Spectral gap of a quantum graph with 14 vertices and 19 wires

The wires are AB, AM, BD, EH, GJ, GK, IJ, IL, JK of length 1; AC, BE, BK, CD, CN, DG, DH, EF, GI, HI of length 2. The Hamiltonian is −d²/dx², with ψ continuous and outgoing slopes that add up to zero at each vertex, so λ₁ = 0. Bound the gap λ₂. Then enclose the next levels.

Bounds are rounded outwards (lower ones down, upper ones up). Percentages and ratios come from the printed bounds.

Cutting AM, CN, EF or IL disconnects the graph, so rearrangement compares it only with an interval of the same length 29 (Nicaise): λ₂ ≥ π²/841 ≥ 0.0117.

From above, take ψ linear on each wire, with A = 5, B = 1, C = 9, D = 1, E = −2, F = −3, G = −4, H = −2, I = −5, J = −5, K = −4, L = −6, M = 6, N = 12.

wire | ℓ | ∫ψ′² | ∫ψ | ∫ψ²
AB | 1 | 16 | 3 | 31/3
AC | 2 | 8 | 14 | 302/3
AM | 1 | 1 | 11/2 | 91/3
BD | 1 | 0 | 1 | 1
BE | 2 | 9/2 | −1 | 2
BK | 2 | 25/2 | −3 | 26/3
CD | 2 | 32 | 10 | 182/3
CN | 2 | 9/2 | 21 | 222
DG | 2 | 25/2 | −3 | 26/3
DH | 2 | 9/2 | −1 | 2
EF | 2 | 1/2 | −5 | 38/3
EH | 1 | 0 | −2 | 4
GI | 2 | 1/2 | −9 | 122/3
GJ | 1 | 1 | −9/2 | 61/3
GK | 1 | 0 | −4 | 16
HI | 2 | 9/2 | −7 | 26
IJ | 1 | 0 | −5 | 25
IL | 1 | 1 | −11/2 | 91/3
JK | 1 | 1 | −9/2 | 61/3
all | 29 | 104 | 0 | 1925/3

Its mean is zero, so λ₂ ≤ 104/(1925/3) = 312/1925 ≤ 0.1621.

On all such functions, ∫ψ′² − 0.15∫ψ² has the diagonal (2.3, 2.7, 1.2, 2.15, 1.75, 0.4, 2.7, 1.75, 2.7, 2.85, 2.3, 0.95, 0.95, 0.4) and the off-diagonals −1.025 for ℓ = 1 and −0.55 for ℓ = 2. Of its pivots 2.30, 2.24, 1.04, 1.26, 1.55, 0.204, 2.44, −0.244, 4.29, 2.41, 2.37, 0.659, 0.363, 0.035, one is negative, so these functions' gap exceeds 0.15. The rest of a general ψ vanishes at the vertices, adds its energy without a cross term, and costs at least π²/4. By Cauchy–Schwarz, 1/λ₂ ≤ 1/0.15 + 4/π², so λ₂ ≥ 0.1414. Dividing the wires into equal elements, the same two arguments give:

length | nodes | lower | upper | width/upper | time
1 | 24 | 0.1518 | 0.1542 | 1.6% | 2 ms
1/2 | 53 | 0.15213 | 0.15273 | 0.39% | 3 ms
1/4 | 111 | 0.15221 | 0.15237 | 0.11% | 9 ms
1/8 | 227 | 0.152234 | 0.152272 | 0.025% | 30 ms

On a wire of length ℓ, a solution of energy k² is fixed by its end values, which allows an exact count. The number of levels below k² is Σ⌊kℓ/π⌋ plus the number of negative Gaussian pivots of the vertex matrix with diagonal Σ cot kℓ and off-diagonals −1/sin kℓ.

Here every kℓ is below π, so only the pivots count.

k | pivots, A to N | count
0.39018 | 5.87, 5.71, 2.62, 3.13, 3.90, 0.493, 6.17, −1.07, 9.24, 5.77, 5.04, 1.58, 0.889, 1.2×10⁻⁵ | 1
0.39019 | 5.87, 5.71, 2.62, 3.13, 3.90, 0.493, 6.17, −1.07, 9.24, 5.77, 5.04, 1.58, 0.889, −8.1×10⁻⁵ | 2

The count alone gives 0.1522404 ≤ λ₂ ≤ 0.1522483, and its lower bound is 13 times the first one.

The same count encloses the next levels, here beside Friedlander's lower bound (nπ/58)² and the levels ((n − 1)π/29)² of an interval, which are no bound in general.

n | Friedlander | interval | lower | upper
3 | 0.0264 | 0.0469 | 0.2301 | 0.2302
4 | 0.0469 | 0.106 | 0.4424 | 0.4425
5 | 0.0733 | 0.188 | 0.6483 | 0.6484
6 | 0.105 | 0.293 | 0.6961 | 0.6962
7 | 0.143 | 0.422 | 0.9886 | 0.9887
8 | 0.187 | 0.575 | 1.337 | 1.338
9 | 0.237 | 0.751 | 1.450 | 1.452
10 | 0.293 | 0.951 | 1.599 | 1.600
11 | 0.355 | 1.17 | 2.260 | 2.262
12 | 0.422 | 1.42 | 2.467 | 2.468